A gap by homotopy, when a simple bound is too crude: one C–C π bond and one C–H σ bond of thioketene

Thioketene (C₂H₂S, SMILES C=C=S, with its heavy atoms numbered from the left). Bond lengths in Å: C1–C2 1.29; C1–H5 1.08. We keep 4 electrons in 6 localized RHF/6-31G orbitals, and freeze the other 26. Filled in the mean field: 1 = σ(C1–H5), 2 = π(C1–C2). Empty: 3 = π*(C1–C2), 4 = σ*(C1–H5), 5 = outer p(C1), 6 = outer σ(C1–H5). Outer orbitals lie beyond the valence shells.
H = Σ h_pq E_pq + ½ Σ (pq|rs) (E_pq E_rs − δ_qr E_ps), where E_pq = a†_p↑ a_q↑ + a†_p↓ a_q↓. It is defined by these rounded integrals, in millihartree, with h_pq = h_qp and (pq|rs) = (qp|rs) = (rs|pq). Any others are small, and are set to zero.
h11 = −2147, h22 = −1667, h33 = −1291, h44 = −1231, h55 = −790, h66 = −683, h14 = −147, h16 = 207, h23 = −185, h25 = 206, h35 = 107, h46 = 120
(11|11) = 674, (11|22) = 388, (11|33) = 380, (11|44) = 635, (11|55) = 408, (11|66) = 518, (22|22) = 467, (22|33) = 458, (22|44) = 377, (22|55) = 402, (22|66) = 319, (33|33) = 475, (33|44) = 370, (33|55) = 390, (33|66) = 307, (44|44) = 649, (44|55) = 402, (44|66) = 504, (55|55) = 422, (55|66) = 338, (66|66) = 460
(12|12) = 21, (13|13) = 23, (14|14) = 155, (15|15) = 12, (16|16) = 85, (23|23) = 133, (24|24) = 13, (25|25) = 59, (26|26) = 11, (34|34) = 16, (35|35) = 63, (36|36) = 6, (45|45) = 15, (46|46) = 64, (56|56) = 31
(11|14) = 5, (11|16) = −141, (11|23) = 102, (11|25) = −67, (11|35) = −74, (11|46) = 47, (22|14) = 78, (22|16) = −29, (22|25) = −76, (22|35) = −40, (22|46) = −2, (33|14) = 80, (33|16) = −34, (33|23) = −18, (33|25) = −90, (33|35) = −35, (33|46) = −5, (44|14) = −20, (44|16) = −137, (44|23) = 101, (44|25) = −72, (44|35) = −80, (44|46) = 55, (55|14) = 79, (55|16) = −35, (55|23) = 77, (55|25) = −66, (55|35) = −70, (55|46) = −10, (66|14) = −46, (66|16) = −87, (66|23) = 63, (66|25) = −24, (66|35) = −31, (66|46) = 56
(12|13) = 20, (12|15) = −4, (12|24) = 14, (12|26) = 8, (12|34) = 15, (12|36) = 4, (12|45) = −14, (12|56) = 18, (13|15) = −6, (13|24) = 15, (13|26) = 7, (13|34) = 17, (13|36) = 4, (13|45) = −15, (13|56) = 17, (14|16) = 15, (14|23) = 34, (14|25) = −44, (14|35) = −45, (14|46) = −71, (15|24) = −8, (15|26) = 6, (15|34) = −9, (15|36) = 5, (15|45) = 7, (15|56) = 5, (16|23) = −22, (16|25) = 23, (16|35) = 25, (16|46) = −39, (23|25) = −15, (23|35) = −68, (23|46) = −6, (24|26) = 3, (24|34) = 14, (24|36) = 1, (24|45) = −11, (24|56) = 9, (25|35) = 41, (25|46) = 12, (26|34) = 3, (26|36) = 7, (26|45) = −2, (26|56) = 16, (34|36) = 1, (34|45) = −13, (34|56) = 10, (35|46) = 13, (36|56) = 10, (45|56) = −10

The aim is a proved window on the lowest singlet level of one symmetry, starting from an operator below H whose levels can be written down. The exact low levels and their states were computed first, by diagonalization. No proof relies on them, but they were used to pose the problem, and help to choose the symmetry, where to start, which bounds to try or keep and when to stop. A ket such as |2ud000⟩ is the normalized, spin-adapted configuration with those occupations n1, n2, …, where u and d are single electrons that raise and lower the running spin by ½ (Condon–Shortley phases, creators in orbital order). Numbers are shown rounded, so 0.00 need not be exactly zero, and bounds are rounded outwards. Any number whose inputs aren't all shown comes from unrounded values, and a list of the lowest or largest may stop within a tie.

Setting up
Every term of H conserves the parity of n2 + n3 + n5. E₁ ≤ E₂ ≤ … are the levels of H on the 57 singlet configurations of 4 electrons with n2 + n3 + n5 even.
Measure energies from ⟨220000|H|220000⟩ = 2h11 + 2h22 + (11|11) + (22|22) + 4(11|22) − 2(12|12) = −2·2147 − 2·1667 + 674 + 467 + 4·388 − 2·21 = −4977. The mean field of |220000⟩, F_pq = h_pq + Σ_r n_r [(pq|rr) − ½(pr|rq)], has F11 = −718, F22 = −445, F33 = 229, F44 = 625, F55 = 759, F66 = 895, F35 = −100 and F46 = 192, with the rest at most 1 in size.
The lowest diagonal energies:
  |220000⟩ at 0
  ⟨2ud000|H|2ud000⟩ = F33 − F22 − (22|33) + 2(23|23) = 229 + 445 − 458 + 2·133 = 482 (π → π*)
  ⟨202000|H|202000⟩ = 2F33 − 2F22 + (22|22) + (33|33) − 4(22|33) + 2(23|23) = 2·229 + 2·445 + 467 + 475 − 4·458 + 2·133 = 724 (π² → π*²)
  |2u00d0⟩ at 920

A trial state for E₁
Let ψ be the normalized lowest state in a trial space of selected configurations, with the mean μ (an upper bound), the residual r = (H − μ)ψ and the variance σ² = |r|². Select |220000⟩. Then μ = 0.0 and σ² = 68900. Adding a configuration f, with residual r and Δ = H_ff − μ, should lower μ by the second-order gain √(Δ²/4 + r²) − Δ/2 ≈ r²/Δ. Each addition cancels its share of σ², but brings new residuals.
Candidates to add:
  |202000⟩: r = 133, Δ = 724, gain 24, share 26%
  |200020⟩: r = 59, Δ = 1807, gain 1.9, share 5%
  |udud00⟩: r = −49, Δ = 1124, gain 2.1, share 3%
  |uu0dd0⟩: r = 62, Δ = 1837.5, gain 2.1, share 6%
  |ud0ud0⟩: r = 52, Δ = 1670.5, gain 1.6, share 4%
  |020200⟩ (σ² → σ*²): r = 155, Δ = 1779, gain 13, share 35%
  |020002⟩ (σ² → outer σ(C1–H5)²): r = 85, Δ = 2458, gain 2.9, share 10%
Add all but |200020⟩ and |ud0ud0⟩, the best five of these for μ. Then μ = −42.4 and σ² = 11200. Choosing by share gives μ = −41.6, σ² = 11400. If the first level is E and the second is at least β > μ, then ⟨(H − E)(H − β)⟩ ≥ 0 gives Temple's bound E ≥ μ − σ²/(β − μ), whose last term is the loss.

Dropping every square
For any occupations ν, put ρ_pp = n_p − ν_p and, for p < q, ρ_pq = E_pq + E_qp. With a and b running over these pairs, H = c + Σ u_a ρ_a + W, where W = ½ Σ (a|b) ρ_a ρ_b and u_pq = h_pq + Σ_r [ν_r (pq|rr) − ½(pr|rq)]. Any part of W with a positive definite matrix is a sum of squares and can be dropped, as in Onsager's argument.
Take ν from |220000⟩, so that u_pq = F_pq + ½ Σ_r (ν_r − 1)(pr|rq):
  u11 = −718 + ½(674 + 21 − 23 − 155 − 12 − 85) = −508
  u22 = −445 + ½(21 + 467 − 133 − 13 − 59 − 11) = −309
  u33 = 229 + ½(23 + 133 − 475 − 16 − 63 − 6) = 27
  u44 = 625 + ½(155 + 13 − 16 − 649 − 15 − 64) = 337
  u55 = 759 + ½(12 + 59 − 63 − 15 − 422 − 31) = 529
  u66 = 895 + ½(85 + 11 − 6 − 64 − 31 − 460) = 662.5
  u14 = 0 + ½(5 + 14 − 17 + 20 − 7 + 39) = 27
  u25 = 0 + ½(−4 − 76 + 68 + 11 + 66 − 16) = 24.5
  u35 = −100 + ½(−6 − 15 + 35 + 13 + 70 − 10) = −56.5
  u46 = 192 + ½(15 + 3 − 1 − 55 + 10 − 56) = 150
  u16 = 8, u23 = −13
There W has the mean ½ Σ (pq|pq)⟨ρ_pq²⟩ = 23 + 155 + 12 + 85 + 133 + 13 + 59 + 11 = 491, so c = −491. The matrix (a|b) is positive definite, by an exact check, so W ≥ 0. That leaves the one-electron operator 1143 + Σ u_pq E_pq. Rotating the orbitals within each symmetry to diagonalize u turns its diagonal into −508.9, −310.1, 21.0, 279.0, 536.1 and 721.3. The lowest fillings in this sector:
  220000, one singlet: 1143 − 2·508.87 − 2·310.1 = −494.9
  211000, one singlet: −494.9 + 310.1 + 21.0 = −163.8
  202000, one singlet: −494.9 + 2·310.1 + 2·21.0 = 167.3
  120100, one singlet: −494.9 + 508.9 + 279.0 = 293.0
  210010, one singlet: −494.95 + 310.1 + 536.07 = 351.2
  022000, one singlet: −494.9 + 2·508.9 + 2·21.0 = 564.9
  111100, two singlets: −494.9 + 508.9 + 310.1 + 21.0 + 279.0 = 624.1
So E₁ ≥ −495, E₂ ≥ −164, E₅ ≥ 351 and E₆ ≥ 564. With β = −164, which isn't above μ, there's no bound yet.

Putting the squares back gradually
Call that one-electron operator B. As V = H − B ≥ 0, every level of H(s) = B + sV rises with s. So start from a level of B that is high enough, and raise s, so that the level below rises towards it. A lower bound on that level there holds for all larger s, which leaves one level fewer to follow (Goerisch's and Plum's homotopy).
The eigenvalues θ₁ ≤ θ₂ ≤ … of H in a trial space of selected configurations (Ritz values) bound the levels from above. Their unit vectors φ_k, with the largest coefficient positive, have residuals r_k = (H − θ_k)φ_k outside that space. Lehmann's bound is Temple's for m states at once. If level m + 1 is at least β > θ_m, then levels 1 to m are at least the eigenvalues, in order, of the matrix L_kl = θ_k δ_kl − r_k·r_l/√((β − θ_k)(β − θ_l)). For every s, select the 45 configurations with at most three electrons moved from |220000⟩. Each bound is L's top eigenvalue. At each stage, scan all the remaining s up to 1, in steps of 0.02, and take the one with the highest bound plus 15s, which favours long steps. The rows show that s, up to two others near it and the one nearest the estimate. The homotopy was run from each of B's levels 3 to 8, in each of two trial spaces. The run below was picked, among those of at most four stages that raise s at least twice, for a wide gap at a low cost. A run with more stages reached β = 306 (computed).
At s = 0, θ₅ = 351 belongs to 0.99|2u00d0⟩ − 0.11|2ud000⟩ + …, in which ⟨V⟩ = 594. So it should reach β = 564 near s = 213/594 = 0.36. From the scan:
  s = 0.3: θ₅ = 534.5, L55 = 534.5 − 80.6/29.5 = 531.8, level 5 ≥ 531
  s = 0.32: θ₅ = 547.0, L55 = 547.0 − 104/17.0 = 540.9, level 5 ≥ 540
  s = 0.34: θ₅ = 559.4, L55 = 559.43 − 131.7/4.57 = 530.6, level 5 ≥ 530
  s = 0.36: θ₅ = 571.9, too far
Take s = 0.32, so E₅ ≥ 540.
At s = 0.32, θ₄ = 480 belongs to 0.81|u20d00⟩ + 0.44|2u00d0⟩ + …, in which ⟨V⟩ = 534. So it should reach β = 540 near s = 0.32 + 60/534 = 0.43. From the scan:
  s = 0.32: θ₄ = 479.7, L44 = 479.7 − 31.5/60.3 = 479.2, level 4 ≥ 479
  s = 0.34: θ₄ = 490.4, L44 = 490.4 − 39.7/49.6 = 489.6, level 4 ≥ 489
  s = 0.42: θ₄ = 532.1, L44 = 532.1 − 93.8/7.90 = 520.2, the other entries lift the top eigenvalue to 521.7, level 4 ≥ 521
  s = 0.44: θ₄ = 542.4, too far
Take s = 0.42, so E₄ ≥ 521.
At s = 0.42, θ₃ = 395 belongs to 0.97|202000⟩ + 0.14|20u0d0⟩ + …, in which ⟨V⟩ = 535. So it should reach β = 521 near s = 0.42 + 126/535 = 0.66. From the scan:
  s = 0.44: θ₃ = 405.7, L33 = 405.7 − 5710/115.3 = 356.2, level 3 ≥ 356
  s = 0.46: θ₃ = 416.4, L33 = 416.4 − 6210/104.6 = 357.0, level 3 ≥ 357
  s = 0.48: θ₃ = 427.1, L33 = 427.1 − 6720/93.9 = 355.5, level 3 ≥ 355
  s = 0.66: θ₃ = 522.0, too far
Take s = 0.46, so E₃ ≥ 357.
At s = 0.46, θ₂ = 116 belongs to 0.98|2ud000⟩ + 0.15|2u00d0⟩ + …, in which ⟨V⟩ = 586. So it should reach β = 357 near s = 0.46 + 241/586 = 0.87. From the scan:
  s = 0.74: θ₂ = 276.9, L22 = 276.9 − 682/80.1 = 268.4, level 2 ≥ 268
  s = 0.82: θ₂ = 321.7, L22 = 321.7 − 970/35.3 = 294.2, level 2 ≥ 294
  s = 0.84: θ₂ = 332.8, L22 = 332.8 − 1054/24.2 = 289.2, level 2 ≥ 289
  s = 0.88: θ₂ = 355.0, L22 = 354.992 − 1235.8/2.008 = −260.4, the other entries lift the top eigenvalue to −96.05, level 2 ≥ −97
Take s = 0.82, so E₂ ≥ 294.

Closing the window on E₁
With β = 294, E₁ ≥ −42.4 − 11200/336 = −75.8. From here, aim for a window of at most 10 on E₁.

Improving the trial state for E₁
The largest |r| are 45 on |200020⟩, 42 on |uud00d⟩ and 41 on |ud0ud0⟩. Totals above each cut:
  above 30: five configurations, gain 4.2, share 72%
  above 10: 12 configurations, gain 5.6, share 93%
  above 5: 21 configurations, gain 5.8, share 98%
This step's goal is to bring the window on E₁ below 9.2. Of the cuts on |r| that were tried (30 and 10), take the highest that meets the goal. Add all above 30, and then any whose new residuals are above it, which takes the trial space from six to 12 configurations. Then μ = −47.0 and σ² = 2500. So E₁ ≥ −47.0 − 2500/341 = −54.4.

Result
So E₁ lies in [−54.4, −47], a window of 7.4. Diagonalization gives E₁ = −48.39 and E₂ = 420 (computed).

A second case: two C–H σ bonds of thioketene with its C1–H5 bond stretched to 1.85 Å

Thioketene (C₂H₂S, SMILES C=C=S, with its heavy atoms numbered from the left), with its C1–H5 bond stretched from 1.08 to 1.85 Å. Bond lengths in Å: C1–H4 1.08. We keep 4 electrons in 4 localized RHF/6-31G* orbitals, and freeze the other 26. Filled in the mean field: 1 = σ(C1–H4), 2 = σ(C1–H5). Empty: 3 = σ*(C1–H5), 4 = σ*(C1–H4).
Now H has these integrals:
h11 = −2115, h22 = −1631, h33 = −1368, h44 = −1173, h12 = −72, h13 = −31, h14 = −143, h23 = −229, h24 = −32, h34 = −58
(11|11) = 694, (11|22) = 348, (11|33) = 361, (11|44) = 644, (22|22) = 473, (22|33) = 484, (22|44) = 339, (33|33) = 531, (33|44) = 353, (44|44) = 652
(12|12) = 18, (13|13) = 20, (14|14) = 152, (23|23) = 159, (24|24) = 16, (34|34) = 17
(11|12) = −4, (11|13) = −8, (11|14) = 17, (11|23) = 118, (11|24) = 29, (11|34) = 5, (22|12) = 26, (22|13) = 23, (22|14) = 67, (22|23) = 11, (22|24) = −7, (33|12) = 25, (33|13) = 21, (33|14) = 78, (33|23) = −10, (33|24) = −7, (33|34) = −1, (44|12) = −8, (44|13) = −9, (44|14) = −17, (44|23) = 116, (44|24) = 26, (44|34) = 1
(12|13) = 19, (12|14) = 18, (12|23) = 6, (12|24) = 8, (12|34) = 11, (13|14) = 12, (13|23) = 5, (13|24) = 9, (13|34) = 13, (14|23) = 41, (14|24) = −13, (14|34) = −10, (23|24) = 3, (23|34) = −8, (24|34) = 15

The aim is a proved window on the lowest singlet level, starting from an operator below H whose levels can be written down. Again the exact levels and states were used to pose the problem, and help to choose where to start, which bounds to try or keep and when to stop.

Setting up
E₁ ≤ E₂ ≤ … are the levels of H on the 20 singlet configurations of 4 electrons.
Measure energies from ⟨2200|H|2200⟩ = 2h11 + 2h22 + (11|11) + (22|22) + 4(11|22) − 2(12|12) = −2·2115 − 2·1631 + 694 + 473 + 4·348 − 2·18 = −4969. The mean field of |2200⟩ has F11 = −743, F22 = −480, F33 = 143, F44 = 625, F12 = −50 and F34 = −63, with the rest at most 1 in size.
The lowest diagonal energies:
  |2200⟩ at 0
  ⟨2ud0|H|2ud0⟩ = F33 − F22 − (22|33) + 2(23|23) = 143 + 480 − 484 + 2·159 = 457 (σ(C1–H5) → σ*(C1–H5))
  ⟨u2d0|H|u2d0⟩ = F33 − F11 − (11|33) + 2(13|13) = 143 + 743 − 361 + 2·20 = 565 (σ(C1–H4) → σ*(C1–H5))
  |2020⟩ at 632

A trial state for E₁
Select |2200⟩. Then μ = 0.0 and σ² = 55300.
Candidates to add:
  |2020⟩ (σ(C1–H5)² → σ*(C1–H5)²): r = 159, Δ = 632, gain 38, share 46%
  |uudd⟩: r = 55.4, Δ = 1349.5, gain 2.3, share 6%
  |udud⟩: r = −50, Δ = 1072.5, gain 2.3, share 5%
  |0202⟩ (σ(C1–H4)² → σ*(C1–H4)²): r = 152, Δ = 1810, gain 13, share 42%
Add |2020⟩ and |0202⟩, the best two of these for μ. Then μ = −49.5 and σ² = 7210.

Dropping every square
Take ν from |2200⟩, so that u_pq = F_pq + ½ Σ_r (ν_r − 1)(pr|rq):
  u11 = −743 + ½(694 + 18 − 20 − 152) = −473
  u22 = −480 + ½(18 + 473 − 159 − 16) = −322
  u33 = 143 + ½(20 + 159 − 531 − 17) = −41.5
  u44 = 625 + ½(152 + 16 − 17 − 652) = 374.5
  u12 = −35, u13 = −5.5, u14 = 14.5, u23 = 11.5, u24 = −2.5, u34 = −55.5
There W has the mean ½ Σ (pq|pq)⟨ρ_pq²⟩ = 20 + 152 + 159 + 16 = 347, so c = −347. The rounded matrix (a|b) is positive definite, by an exact check, once 1 is added to each (pq|pq) with p < q. As ρ_pq² ≤ 4, this shows that W ≥ −½·1·4·6 = −12. That leaves the one-electron operator 1231 + Σ u_pq E_pq. Rotating the orbitals to diagonalize u turns its diagonal into −480.9, −314.9, −48.3 and 382.1. The lowest fillings in this sector:
  2200, one singlet: 1231 − 2·480.9 − 2·314.9 = −360.6
  2110, one singlet: −360.61 + 314.86 − 48.27 = −94.02
  1210, one singlet: −360.6 + 480.94 − 48.27 = 72.1
  2020, one singlet: −360.6 + 2·314.9 − 2·48.3 = 172.6
  2101, one singlet: −360.6 + 314.86 + 382.07 = 336.3
  1120, one singlet: −360.6 + 480.9 + 314.9 − 2·48.27 = 338.7
So E₁ ≥ −361, E₂ ≥ −95, E₄ ≥ 172 and E₅ ≥ 336. With β = −95, which isn't above μ, there's no bound yet.

Putting the squares back gradually
For every s, select the 19 configurations with at most three electrons moved from |2200⟩. The homotopy was run from each of B's levels 3 to 8, in each of two trial spaces. The run below was picked, among those of at most four stages that raise s at least twice, for a wide gap at a low cost.
At s = 0, θ₄ = 173 belongs to 0.94|2020⟩ + 0.29|ud20⟩ + …, in which ⟨V⟩ = 438. So it should reach β = 336 near s = 163/438 = 0.37. From the scan:
  s = 0.22: θ₄ = 270.5, L44 = 270.5 − 843/65.5 = 257.6, level 4 ≥ 257
  s = 0.26: θ₄ = 288.6, L44 = 288.6 − 1183/47.4 = 263.6, level 4 ≥ 263
  s = 0.28: θ₄ = 297.7, L44 = 297.7 − 1374/38.3 = 261.8, level 4 ≥ 261
  s = 0.38: θ₄ = 343.4, too far
Take s = 0.26, so E₄ ≥ 263.
At s = 0.26, θ₃ = 198 belongs to 0.95|u2d0⟩ + 0.24|2ud0⟩ + …, in which ⟨V⟩ = 456. So it should reach β = 263 near s = 0.26 + 65/456 = 0.40. From the scan:
  s = 0.28: θ₃ = 207.1, L33 = 207.1 − 0.690/55.9 = 207.1, level 3 ≥ 207
  s = 0.34: θ₃ = 233.9, L33 = 233.9 − 0.500/29.1 = 233.9, level 3 ≥ 233
  s = 0.4: θ₃ = 260.1, L33 = 260.14 − 0.156/2.86 = 260.1, level 3 ≥ 260
Take s = 0.4, so E₃ ≥ 260.
At s = 0.4, θ₂ = 113 belongs to 0.95|2ud0⟩ − 0.25|u2d0⟩ + …, in which ⟨V⟩ = 503. So it should reach β = 260 near s = 0.4 + 147/503 = 0.69. From the scan:
  s = 0.6: θ₂ = 212.2, L22 = 212.185 − 10.7/47.8 = 211.96, level 2 ≥ 211
  s = 0.68: θ₂ = 251.0, L22 = 250.99 − 27.4/9.01 = 247.95, level 2 ≥ 247
  s = 0.7: θ₂ = 260.6, too far
  s = 0.72: θ₂ = 270.2, too far
Take s = 0.68, so E₂ ≥ 247.

Closing the window on E₁
With β = 247, E₁ ≥ −49.5 − 7210/296.5 = −73.9. From here, aim for a window of at most 5 on E₁.

Improving the trial state for E₁
The largest |r| are 47 on |0022⟩, 43 on |udud⟩ and 32 on |uudd⟩. Totals above each cut:
  above 30: three configurations, gain 3.2, share 70%
  above 20: six configurations, gain 4.4, share 93%
  above 10: eight configurations, gain 4.6, share 97%
This step's goal is to bring the window on E₁ below 4.6. Of the cuts on |r| that were tried (30 and 20), take the highest that meets the goal. Add all above 20, which takes the trial space from three to nine configurations. Then μ = −53.45 and σ² = 734. So E₁ ≥ −53.45 − 734/300 = −55.90.

Result
So E₁ lies in [−55.9, −53.45], a window of 2.45. Diagonalization gives E₁ = −53.927 and E₂ = 401 (computed).